Casimir bounds for a Heisenberg magnet in a field on an infinite decorated chain of three sites per cell

Site i has spin sᵢ and spin vector Sᵢ (ħ = 1). H is the sum of h over all shifts of the site numbers by multiples of 3. Enclose the ground-state energy per cell, e₀, for
  h = S₁·S₂ + S₁·S₃ + S₂·S₄ + S₂·S₅ + S₃·S₄ − (5/2)(S₁ᶻ + S₂ᶻ + S₃ᶻ), with all spins 1/2

Bounds are rounded outwards (lower ones down, upper ones up). Percentages come from the rounded numbers as printed.

Giving each term its own lowest eigenvalue, e₀ ≥ −15/2. Larger blocks can do better, and the addition of angular momenta solves some of them. Translates of a term count as the same term.

If the spins of two groups of sites add up to p ≥ q, the scalar product of their spin vectors is at least −q(p + 1). Two groups of sites whose spins add up to p and q have, at total spin S, a scalar product of at least [S(S+1) − p(p+1) − q(q+1)]/2. When a block's field μ equals one of its allowed values of S, S(S+1)/2 − μS is least there. Allowing single bonds to take shares of the field, write h as the sum of the left sides in
  (1/2)(−S₃ᶻ) ≥ −1/4
  (1/2)S₄·S₂ ≥ −(1/2)·(1/2)·(3/2) = −3/8
  (1/2)[S₄·S₂ − (S₂ + S₄)ᶻ] ≥ (1/2)[(2 − 2·(3/4))/2 − 1] = −3/8
  S₄·S₃ − (S₃ + S₄)ᶻ ≥ (2 − 2·(3/4))/2 − 1 = −3/4
  S₁·S₂ ≥ −(1/2)·(3/2) = −3/4
  S₁·S₃ − (S₁ + S₃)ᶻ ≥ −3/4
  S₅·S₂ − (S₂ + S₅)ᶻ ≥ −3/4
The shared terms add up: −1/2 − 1 − 1 = −5/2 for S₃ᶻ, S₁ᶻ; 1/2 + 1/2 = 1 for S₂·S₄; −1/2 − 1·2 = −5/2 for S₂ᶻ. So e₀ ≥ −4.

Allowing stars (a site with some of its neighbours), write h as the sum of the left sides in
  (3/5)[S₄·S₂ − (S₂ + S₄)ᶻ] ≥ (3/5)[(2 − 2·(3/4))/2 − 1] = −9/20
  (3/5)[S₁·S₂ − (S₁ + S₂)ᶻ] ≥ −9/20
  (3/5)[S₅·S₂ − (S₂ + S₅)ᶻ] ≥ −9/20
  (1/30)[S₄·(S₂ + S₃) − (3/2)(S₂ + S₃ + S₄)ᶻ] ≥ (1/30)[(15/4 − 3/4 − 2)/2 − 9/4] = −7/120
  (4/5)[S₄·(S₃ + S₆) − (3/2)(S₃ + S₄ + S₆)ᶻ] ≥ (4/5)[(15/4 − 3/4 − 2)/2 − 9/4] = −7/5
  (1/30)[S₁·(S₂ + S₃) − (3/2)(S₁ + S₂ + S₃)ᶻ] ≥ −7/120
  (1/6)S₄·(S₂ + S₃ + S₅ + S₆) ≥ −(1/6)·(1/2)·3 = −1/4
  (1/5)S₅·(S₂ + S₄ + S₇ + S₈) ≥ −(1/5)·(1/2)·3 = −3/10
Here 3/5 + 1/30 + 1/6 + 1/5 = 1 for S₂·S₄, S₁·S₂; −3/5 − 3/5 − (1/30)·(3/2) − (4/5)·(3/2) − (1/30)·(3/2) = −5/2 for S₁ᶻ; −3/5 − 3/5 − (3/5)·2 − (1/30)·(3/2) − (1/30)·(3/2) = −5/2 for S₂ᶻ; 3/5 + (1/5)·2 = 1 for S₂·S₅; 1/30 + 4/5 + 1/6 = 1 for S₃·S₄; −(1/30)·(3/2) − (4/5)·3 − (1/30)·(3/2) = −5/2 for S₃ᶻ; 4/5 + 1/30 + 1/6 = 1 for S₁·S₃. So e₀ ≥ −41/12 ≥ −3.4167.

Over all pairs of a group with total spin S, Σ Sᵢ·Sⱼ = [S(S+1) − Σ sᵢ(sᵢ+1)]/2. Allowing fully connected groups, write h as the sum of the left sides in
  (1/6)S₄·(S₃ + S₆) ≥ −(1/6)·(1/2)·2 = −1/6
  (5/6)[S₄·(S₃ + S₆) − (3/2)(S₃ + S₄ + S₆)ᶻ] ≥ (5/6)[(15/4 − 3/4 − 2)/2 − 9/4] = −35/24
  (1/6)[S₂·S₄ + S₂·S₅ + S₄·S₅] ≥ (1/6)(3/4 − 3·(3/4))/2 = −1/8
  (5/6)[S₂·S₄ + S₂·S₅ + S₄·S₅ − (3/2)(S₂ + S₄ + S₅)ᶻ] ≥ (5/6)[(15/4 − 3·(3/4))/2 − 9/4] = −5/4
Here 1/6 + 5/6 = 1 for S₃·S₄, S₁·S₃, S₂·S₄, S₂·S₅, S₁·S₂; −(5/6)·(3/2) − (5/6)·(3/2) = −5/2 for S₁ᶻ; −(5/6)·3 = −5/2 for S₃ᶻ, S₂ᶻ. So e₀ ≥ −3. Allowing bipartite blocks (two groups with every bond between them) gains nothing.

For an upper bound, take the state, repeated every six sites, with
  S₁ + S₄ (spin 1) and S₂ coupled to spin 1/2 up, with scalar product −1 and ⟨S₁ᶻ⟩ = ⟨S₄ᶻ⟩ = 1/3, ⟨S₂ᶻ⟩ = −1/6
  S₃ᶻ = S₅ᶻ = S₆ᶻ = 1/2
In a group of sites at its largest spin p, Sᵢ acts as sᵢ/p times the group's spin, and an inner bond gives sᵢsⱼ. The moments follow from a rule: if spins p and q are coupled to total spin S with Sᶻ = S, the first has the mean z component [S(S+1) + p(p+1) − q(q+1)]/(2S + 2). A bond between separate factors of the state gives ⟨Sᵢᶻ⟩⟨Sⱼᶻ⟩. Two cells give e₀ ≤ [−1/2 + (1/3)·(1/2) − 1/2 + (−1/6)·(1/2) + (1/2)·(1/3) + (1/3)·(1/2) + (1/3)·(1/2) + (1/2)·(1/3) + (1/2)·(−1/6) + (1/2)·(1/3) − (5/2)·2]/2 = −31/12 ≤ −2.5833.

Hence −3 ≤ e₀ ≤ −2.5833, a gap of 16% of the trial energy's depth below the spectrum's mean (at 0). A ring of 12 sites gives −2.719 (uncertified).